Two qubits, and one mode with anisotropic coupling

With Pauli matrices X, Y, Z and an untruncated oscillator a, in units of a's quantum,
H = 0.5(Z₁ + Z₂) + a†a + [(X₁ + X₂ − 0.5i(Y₁ + Y₂))a† + h.c.].
Bound the ground energy E from below, by sums of squares and by constraints on the ground state's moments.

Bounds are rounded outwards (lower ones down, upper ones up). Gaps and percentages come from the printed numbers, unless stated otherwise.

H is real and commutes with Z₁Z₂(−1)^(a†a) and the relabelling (2 → 1, 1 → 2). A Ritz state with up to 20 quanta gives E ≤ −4.10410, which is S ≈ 3.10 below the uncoupled level at −1.000. Dropping the square A†A with A = X₁ + X₂ − 0.5i(Y₁ + Y₂) + a leaves −2.5 − 0.5(Z₁ + Z₂) − 2X₁X₂ − 0.5Y₁Y₂, so E ≥ −5.0000, a gap of 0.29 S.

Any other squares A†A may be dropped too, if what remains acts on the qubits alone. Letting A combine a, a† and qubit operators of the same symmetry gives −4.2219, closing 87% of that gap. Further terms in A, the best pair first, with the runners-up in brackets:
Z₁Z₂a and Z₁Z₂a†: −4.1974, 90% closed (in their place, the pair with Y₁Y₂a would reach about −4.2022 and that with X₁X₂a −4.2073).
(Z₁a + Z₂a) and (Z₁a† + Z₂a†): −4.1449, 95% closed (in their place, the pair with X₁X₂a would reach about −4.1880 and that with Y₁Y₂a −4.1880).
X₁X₂a and X₁X₂a†: −4.1131, 99% closed (in their place, the pair with (i(X₁Y₂a + Y₁X₂a)) would reach about −4.1131 and that with Y₁Y₂a −4.1131).

Pruned and rounded, such a certificate is H = R + Σ Qᵢⱼvᵢ†vⱼ, with Q positive semidefinite and given by its lower triangle:
v = (X₁ + X₂, i(Y₁ + Y₂), X₁Z₂ + Z₁X₂, i(Y₁Z₂ + Z₁Y₂), a, a†),
Q = [1.003; −0.252, 0.334; 0.016, −0.243, 0.213; −0.015, −0.008, 0.01, 0.001; 0.914, −0.367, 0.136, −0.008, 0.903; 0.086, 0.133, −0.136, −0.008, 0, 0.097].
Expanding reproduces H's terms with oscillators, here up to adjoints and relabelling:
X₁a: 0.914 + 0.086 = 1
iY₁a: 0.367 + 0.133 = 0.5
a†a: 0.903 + 0.097 = 1
X₁Z₂a: 0.136 − 0.136 = 0
iY₁Z₂a: 0.008 − 0.008 = 0
What remains is R = −3.199 − 1.036X₁X₂ − 1.034Y₁Y₂ − 1.032Z₁Z₂, whose lowest eigenvalue gives E ≥ −4.237. This short version closes 85% of the first gap.

Allowing every A that is linear in the oscillator is the same as minimizing ⟨H⟩ over moments of degree 2 with all ⟨A†A⟩ ≥ 0, and gives −4.1131. An eigenstate also has ⟨[H, O]⟩ = 0, which that optimum violates. Of the most violated cases, these four gain most, with shares from unrounded bounds:
[H, X₁a] = −1 − 0.5Z₁ − X₁X₂ + 0.5iX₁Y₂ − X₁a + iY₁a + Z₁a² − Z₁a†a has the mean 0.096. Imposed alone, it closes 7.9% of what is left.
[H, iY₁Z₂a] = −0.5Z₂ + 0.5iY₁X₂ + Y₁Y₂ − Z₁Z₂ + X₁Z₂a − iY₁Z₂a − i(Y₁X₂a² − Y₁X₂a†a) + 2(Y₁Y₂a² + Y₁Y₂a†a − Z₁Z₂a² − Z₁Z₂a†a) has the mean 0.073. Imposed alone, it closes under 1% of what is left.
[H, iY₁a] = −0.5 − Z₁ − iY₁X₂ − 0.5Y₁Y₂ + X₁a − iY₁a − 2(Z₁a² + Z₁a†a) has the mean −0.064. Imposed alone, it closes under 1% of what is left.
[H, X₁Z₂a] = −Z₂ + 0.5(X₁X₂ − Z₁Z₂) − iX₁Y₂ − X₁Z₂a + iY₁Z₂a − X₁X₂a² + X₁X₂a†a + Z₁Z₂a² − Z₁Z₂a†a − 2i(X₁Y₂a² + X₁Y₂a†a) has the mean 0.014. Imposed alone, it closes under 1% of what is left.
A ground state has ⟨O†[H, O]⟩ ≥ 0 as well, since O cannot lower its energy. One case limits the fourth moment:
O = a²: ⟨2(X₁a†²a + X₂a†²a) − i(Y₁a†²a + Y₂a†²a) + 2a†²a²⟩ ≤ 0.

In the table O runs over the products whose commutator fits the degree, and ⟨Oᵢ†[H, Oⱼ]⟩ is a positive matrix.
constraints | moments | lower bound | gap/S | time
degree 2: squares | 19 | −4.1131 | 0.0029 | 10 ms
and [H, O] | 19 | −4.1096 | 0.0018 | 20 ms
and O†[H, O] | 19 | −4.1096 | 0.0018 | 40 ms
degree 4: squares alone | 44 | −4.1131 | 0.0029 | 40 ms
and O†[H, O] for O = a² | 44 | −4.1074 | 0.0011 | 20 ms
and [H, O] | 44 | −4.1063 | 7.1e-4 | 30 ms
and O†[H, O] | 44 | −4.10466* | 1.8e-4 | 90 ms
*Proved, but the solver was too inaccurate to tell whether these constraints give more.
Squares of degree 4 alone gain nothing, as their quartic terms cannot cancel. The solver's residuals are bounded with the ground state's ‖aᵏψ‖ ≤ 3ᵏ, which follows from taking those powers for O. Maximizing ⟨H⟩ under the last row's constraints gives E ≤ −4.0972 with no trial state.

With ⟨H⟩ held below the Ritz bound, the sixth row encloses these moments of the equal mixture of ground states:
moment | first row's optimum (uncertified) | proved
⟨Z₁⟩ | −0.102 | [−0.101, −0.095]
⟨X₁a⟩ | −1.942 | [−1.96, −1.93]
⟨iY₁a⟩ | −0.067 | [−0.067, −0.057]
⟨a²⟩ | 3.818 | [3.80, 3.85]
⟨a†a⟩ | 3.891 | [3.86, 3.93]